Six s and d bosons between the U(5), O(6) and SU(3) limits: the lowest L = 6 level

In the interacting boson model of a nucleus, six bosons occupy one s and five d states. With n_d the number of d bosons, d̃_m = (−1)^m d_(−m) and T_k = [d† × d̃] coupled to rank k,
H = 30 n_d − Q·Q + 5 T₃·T₃, Q = d†s + s†d̃ − 0.4 (√7/2) T₂,
in units of the quadrupole strength. Bound E, the lowest energy with angular momentum L = 6.

After allowing for any numerical error, bounds are rounded outwards (lower ones down, upper ones up), and gaps come from the printed numbers. In the pair matrices, diagonal elements are rounded down, and the others away from zero.

Q = 0.6 Q′ + 0.4 Q″ mixes generators of O(6) and SU(3), so Q·Q = 0.6 Q′·Q′ + 0.4 Q″·Q″ − 0.42 T₂·T₂. In the labels σ of O(6) and τ of O(5), Q′·Q′ = σ(σ + 4) − τ(τ + 3), while Q″·Q″ = C/2 − 3L(L + 1)/8 with the SU(3) Casimir C = λ² + μ² + λμ + 3λ + 3μ, and T₂·T₂ = [4n_d(n_d + 5) − 4τ(τ + 3) + L(L + 1)]/14. Also T₃·T₃ = τ(τ + 3)/2 − L(L + 1)/10. So at L = 6, H = f − 0.6 σ(σ + 4) − 0.2 C, with f = 30.6 n_d + 0.12 n_d² + 2.98 τ(τ + 3) − 13.44, and E is at least the sum of the parts' minima. This L allows τ = 3, 4, 5, 6 with n_d = τ, τ + 2, …, and f is least at n_d = 3, τ = 3. With σ ≤ 6 and C ≤ 12·15 (at λ = 12, μ = 0), E ≥ 133.08 − 36 − 36 ≥ 61.08. The first two parts both conserve τ, and together are tridiagonal in n_d, since σ(σ + 4) = 6·10 − P†P with P = d̃·d̃ − s². At τ = 3 the diagonal is (100.68, 173.4) and the off-diagonal −0.6·(√132), with no eigenvalue below 100.03. Next, τ = 4 has none below 159.28, τ = 5 none below 225.76 and τ = 6 none below 299.40. So E ≥ 100.03 − 36 ≥ 64.03.

H is also a sum over 15 pairs, once one-body terms are shared among 5 partners. On the pair states (s², d²) of spin 0, (sd, d²) of spin 2 and d² of spin 4, the pair Hamiltonian, rounded so that its lowest eigenvalues can only fall, is [−2, −4.4722; −4.4722, −0.272], [4.144, 1.4967; 1.4967, 22.408] and 15.128, with lowest eigenvalues ≥ −5.6909, 4.0221 and 15.128. So E ≥ 15·(−5.6909) ≥ −85.37. Fixing ⟨L·L⟩ = 42 gives 27.93.

Squares of one-body operators can't be negative, so they can be subtracted from H first, as can any multiple of L·L − 42, which vanishes in this sector. The best choice, rounded, is O₁†·O₁ + 1.63 (L·L − 42), with O₁ = −0.4 d†s + 1.3 s†d̃. The pair matrices become [2.244, −2.1467; −2.1467, 19.264], [4.404, 1.4967; 1.4967, 32.164] and 2.064, with lowest eigenvalues ≥ 1.9774, 4.3235 and 2.064. So E ≥ 15·1.9774 ≥ 29.66. Unrounded, the bound is 30.04. Reoptimized, it falls to 27.93 without the squares of rank 2, while any other one kind can be left out to these digits.

The lowest L = 6 states of the three symmetry limits, and diagonalization (17 states), give upper bounds. The relaxations' moments are uncertified.
source | bound on E | ⟨n_d⟩ | ⟨n_d²⟩ | ⟨Q·Q⟩ | ⟨T₃·T₃⟩
U(5) vibrator | ≤ 76.69 | 3.00 | 9.00 | 37.32 | 4.80
O(6) γ-soft rotor | ≤ 83.10 | 3.43 | 12.43 | 43.77 | 4.80
SU(3) rotor | ≤ 118.33 | 4.27 | 19.18 | 47.09 | 7.45
diagonalization | ≤ 74.10 | 3.06 | 9.48 | 42.10 | 4.87
with squares (40 ms) | ≥ 30.04 | 1.75 | 10.50 | 36.46 | 2.80
pairs and L·L (30 ms) | ≥ 27.93 | 2.02 | 12.11 | 43.92 | 2.26
So 64.03 ≤ E ≤ 74.10, with the lower bound from the tridiagonal matrices. Relative to the quadrupole energy 42.10, the gaps are 31% for the separate Casimirs, 24% for the tridiagonal bound, 110% for pairs with ⟨L·L⟩ fixed and 105% with squares. Those last two fix only the mean of L·L, and mixing 7/26 of the true L = 12 level into the L = 0 one meets that at the energy (7/26)·226.92 + (19/26)·(−35.63) ≈ 35.06, which no positivity condition could exclude.

Two lower bounds and the upper bound, for even L up to 8:
L | tridiagonal | with squares | E ≤
0 | −55.87 | −35.78 | −35.63
2 | −20.88 | −26.54 | −4.26
4 | 19.14 | −4.91 | 32.41
6 | 64.03 | 30.04 | 74.10
8 | 113.68 | 80.42 | 120.54
E(2) − E(0) lies between 14.75 and 31.52, and the ratio [E(4) − E(0)]/[E(2) − E(0)] between 1.74 and 4.62.